Sturmian bounds for BeHeH₄⁹⁺ as a piece of the simple cubic lattice

Nuclei 1–6, of charges 1, 4, 1, 1, 2, 1, are fixed at (0,0,1), (0,1,1), (0,2,1), (1,1,1), (2,1,0) and (2,1,1), in units of 0.5. An electron in ℝ³, at distances r₁, …, r₆ from them, has H = −½Δ − 1/r₁ − 4/r₂ − 1/r₃ − 1/r₄ − 2/r₅ − 1/r₆ in atomic units. We enclose its ground energy E.

Bounds are rounded outwards (lower ones down, upper ones up), and the ratios Mv/v up for E's lower bound and down for its upper one. Gaps and percentages of −E come from the printed bounds.

The point group Cs makes the sites within {1,3} equivalent. The table gives the distances Rᵢⱼ, the potential of the other charges Zⱼ, and ⟨H⟩ (rounded up) in each nucleus's own 1s orbital. Distances, overlaps and matrices are shown rounded, but used unrounded.
site | to 1 | to 2 | to 3 | to 4 | to 5 | to 6 | Σ Zⱼ/Rᵢⱼ | 1s energy
1 | 0 | 0.5 | 1 | 0.707 | 1.22 | 1.12 | 12.9 | −7.65
2 | 0.5 | 0 | 0.5 | 0.5 | 1.12 | 1 | 8.79 | −16.4
4 | 0.707 | 0.5 | 0.707 | 0 | 0.707 | 0.5 | 15.7 | −8.29
5 | 1.22 | 1.12 | 1.22 | 0.707 | 0 | 0.5 | 8.62 | −9.70
6 | 1.12 | 1 | 1.12 | 0.5 | 0.5 | 0 | 11.8 | −7.49
Site 2 gives E ≤ −16.4, and merging all 10 units of charge gives E ≥ −50.

In the inner product of −½Δ + k²/2, k/rᵢ = Σₙ Pᵢₙ/n, where Pᵢₙ projects on the n² Sturmians of shell n about site i (hydrogen orbitals, all with exponent k). So H ≥ −k²/2 exactly when K = Σ ZᵢPᵢₙ/n is at most k (Birman–Schwinger). Past shell N, replacing 1/n by 1/(N+1) raises K and gives a lower bound on E, while replacing it by 0 gives an upper bound. As Σₙ Pᵢₙ = 1, either leaves a finite matrix.

For N = 1, K ≤ 5 + ½Σ ZᵢPᵢ₁, and that sum's nonzero eigenvalues are those of Mᵢⱼ = S(Rᵢⱼ)Zⱼ, with the overlap S(R) = (1+kR)e^(−kR). For a positive v, the top one lies between the least and greatest (Mv)ᵢ/vᵢ (Collatz–Wielandt). At k = 7.1, S(0.5) = 0.131, S(0.707) = 0.040, S(1) = 0.0067, S(1.12) = 0.0032 and S(1.22) = 0.0016. Here are M, with its columns summed over equivalent sites, and a v:
M | 1,3 | 2 | 4 | 5 | 6 | v | Mv/v
1 | 1.007 | 0.523 | 0.040 | 0.003 | 0.003 | 1 | 2.622
2 | 0.261 | 4 | 0.131 | 0.006 | 0.007 | 3 | 4.136
4 | 0.079 | 0.523 | 1 | 0.079 | 0.131 | 1 | 2.859
5 | 0.003 | 0.013 | 0.040 | 2 | 0.131 | 1 | 2.212
6 | 0.006 | 0.027 | 0.131 | 0.261 | 1 | 1 | 1.479
So K ≤ 5 + 4.136/2 ≤ 7.1, and E ≥ −25.205.
For the upper bound, K ≥ Σ ZᵢPᵢ₁. At k = 4.4, S(0.5) = 0.355, S(0.707) = 0.183, S(1) = 0.066, S(1.12) = 0.043 and S(1.22) = 0.029. Here are M, with its columns summed over equivalent sites, and a v:
M | 1,3 | 2 | 4 | 5 | 6 | v | Mv/v
1 | 1.066 | 1.418 | 0.183 | 0.058 | 0.043 | 2 | 4.795
2 | 0.709 | 4 | 0.355 | 0.086 | 0.066 | 5 | 4.425
4 | 0.366 | 1.418 | 1 | 0.366 | 0.355 | 2 | 4.911
5 | 0.058 | 0.173 | 0.183 | 2 | 0.355 | 0 | –
6 | 0.086 | 0.265 | 0.355 | 0.709 | 1 | 0 | –
So K reaches 4.425 ≥ 4.4, and E ≤ −9.68.

More shells, with k tuned, give these bounds in interval arithmetic. Only functions invariant under Cs are needed, as the ground state is positive.
N | functions | tail 10/(N+1) | lower | upper | gap/(−E) | time
1 | 5 | 5 | −24.8 | −10.0 | 89% | 20 ms
2 | 21 | 10/3 | −19.4 | −12.9 | 39% | 20 ms
3 | 54 | 5/2 | −17.8 | −14.7 | 19% | 20 ms
4 | 110 | 2 | −17.3 | −15.7 | 9.6% | 30 ms
6 | 315 | 10/7 | −16.91 | −16.44 | 2.8% | 80 ms
8 | 684 | 10/9 | −16.83 | −16.60 | 1.4% | 0.4 s
11 | 1650 | 5/6 | −16.778 | −16.683 | 0.57% | 2.5 s
From N = 6 to 11 the gap falls like N^−2.6. The upper bound passes site 2's −16.4 by N = 6. An uncertified Ritz calculation in 321 Gaussians gives −16.742.

A cut only misprices the weight beyond it. Here, uncertified, are the N = 11 trial state's weights ⟨Pᵢₙ⟩ in percent, the Gaussians' ⟨1/rᵢ⟩ = −∂E/∂Zᵢ, and the same derivative of the N = 2 lower bound.
site | n=1 | 2 | 3 | 4 | 5 | 6 | n>6 | ⟨1/rᵢ⟩ | at N=2
1 | 10.7 | 37.7 | 34.3 | 7.9 | 3.5 | 1.6 | 4.3 | 1.92 | 2.31
2 | 85.9 | 12.8 | 1.0 | 0.2 | 0.1 | <0.1 | <0.1 | 4.08 | 5.45
4 | 17.7 | 40.6 | 27.2 | 5.6 | 3.2 | 1.5 | 4.2 | 2.15 | 2.37
5 | 0.5 | 3.5 | 14.0 | 27.5 | 23.1 | 9.6 | 21.8 | 0.965 | 1.85
6 | 1.0 | 6.8 | 21.1 | 29.9 | 17.1 | 7.2 | 16.9 | 1.09 | 1.86
So ⟨−½Δ⟩ ≈ −16.74 + 2×1.92 + 4×4.08 + 2.15 + 2×0.965 + 1.09 ≈ 8.6. Cutting only some sites from 8 shells to 2 drops the lower bound from −16.83 to −18.02 for {5} (7.1% of −E), −17.30 for {6} (2.8%), −17.09 for {1,3} (1.6%), −16.94 for {4} (0.66%) and −16.83 for {2} (the same to these digits).

Changing the charge of {6}, at N = 8:
charge | E
0.25 | [−16.01, −15.81]
0.5 | [−16.28, −16.07]
0.75 | [−16.55, −16.33]
1 | [−16.83, −16.60]
1.25 | [−17.10, −16.87]
1.5 | [−17.38, −17.15]
E is concave in it, with slope −⟨1/r₆⟩. So the chords from 1 to 0.25 and 1.5 prove 0.78 ≤ ⟨1/r₆⟩ ≤ 1.56.